A waveguide of width 5 with two bulges

x | 0 | 4 | 6 | 12 | 14 | 16 | 20
ceiling | 5 | 7 | 7 | 10 | 8 | 9 | 5
floor | 0 | 0 | 0 | 0 | 0 | 0 | 0

Two hard walls run straight between these heights, and level beyond them. Bound the eigenvalues λₙ of −∇² below the continuum.

Bounds are rounded outwards (lower ones down, upper ones up), and all levels with the potential V are rounded down. Gaps and percentages come from the printed numbers.

The continuum's edge is π²/25 = 0.3947842. A cross-section of width w costs at least V = π²/w², so the lowest level of −f″ + Vf is a lower bound. Trial states f(x) times the local transverse ground state instead see W = V + (π²(a² + ab + b²)/3 + (a − b)²/4)/w², where a and b are the floor's and ceiling's slopes. So every level of −f″ + Wf is an upper bound (Born–Huang).

x | w | a, b | Ww²
0 to 4 | 5 to 7 | 0, 1/2 | 13π²/12 + 1/16 = 10.75
4 to 6 | 7 | 0, 0 | π² = 9.870
6 to 12 | 7 to 10 | 0, 1/2 | 13π²/12 + 1/16 = 10.75
12 to 14 | 10 to 8 | 0, −1 | 4π²/3 + 1/4 = 13.41
14 to 16 | 8 to 9 | 0, 1/2 | 13π²/12 + 1/16 = 10.75
16 to 20 | 9 to 5 | 0, −1 | 4π²/3 + 1/4 = 13.41

At the energy edge − κ², the solution that decays on the left starts with f′/f = κ. By Sturm, a level lies lower exactly if f has a node or ends with f′/f < −κ. In unit steps, integrate with each step's least V at κ = 0.5, and with its largest W at κ = 0.44. The integration carries unrounded values.

to x | w there | least V | f′/f | largest W | f′/f
1 | 11/2 | 0.326 | 0.456 | 0.430 | 0.463
2 | 6 | 0.274 | 0.404 | 0.356 | 0.423
3 | 13/2 | 0.234 | 0.352 | 0.299 | 0.367
4 | 7 | 0.201 | 0.303 | 0.255 | 0.308
5 | 7 | 0.201 | 0.276 | 0.201 | 0.236
6 | 7 | 0.201 | 0.261 | 0.201 | 0.191
7 | 15/2 | 0.175 | 0.232 | 0.219 | 0.176
8 | 8 | 0.154 | 0.196 | 0.191 | 0.141
9 | 17/2 | 0.137 | 0.157 | 0.168 | 0.094
10 | 9 | 0.122 | 0.115 | 0.149 | 0.037
11 | 19/2 | 0.109 | 0.071 | 0.133 | −0.032
12 | 10 | 0.099 | 0.023 | 0.119 | −0.120
13 | 9 | 0.099 | −0.023 | 0.166 | −0.177
14 | 8 | 0.122 | −0.048 | 0.210 | −0.205
15 | 17/2 | 0.137 | −0.059 | 0.168 | −0.302
16 | 9 | 0.122 | −0.087 | 0.149 | −0.512
17 | 8 | 0.122 | −0.121 | 0.210 | −1.029
18 | 7 | 0.154 | −0.126 | 0.274 | node
19 | 6 | 0.201 | −0.081 | 0.372 | –
20 | 5 | 0.274 | 0.047 | 0.536 | –

The first ends above −0.5 with no node, so no level is below 0.1447. The second has a node, so λ₁ ≤ 0.2012. These and finer steps give these levels, where with V only the first is a bound:

step | levels with V | with W
1 | 0.1518, 0.2420, 0.3281 | 0.1955, 0.2945, 0.38573
1/4 | 0.1588, 0.2509, 0.3384 | 0.1861, 0.2825, 0.3726
1/32 | 0.1610, 0.2537, 0.3417 | 0.1836, 0.2791, 0.3688

Cutting off a lead 1.5 widths down with a Robin wall of coefficient κ leaves a tail that costs at least its threshold minus κ². So λₙ is at least the smaller of that and the cut region's n-th level, which finite elements bound by Lehmann–Goerisch. The same functions, with tails that decay at the rate κ, give upper bounds. Binding is the edge minus the upper bound.

n | κ | lower | upper | binding/edge | gap/binding
1 | 0.4721 | 0.171791 | 0.171792 | 56.5% | 0.00045%
2 | 0.3559 | 0.268054 | 0.268055 | 32.1% | 0.00079%
3 | 0.1949 | 0.356750 | 0.356753 | 9.63% | 0.0079%

Neumann cuts at x = 0 and 20 leave level 4 at or above 0.4470, so exactly three levels lie below the edge. Of the binding energies of the first three, in steps of 1/32, V gives 105%, 111% and 140%, and W gives 95%, 91% and 68%.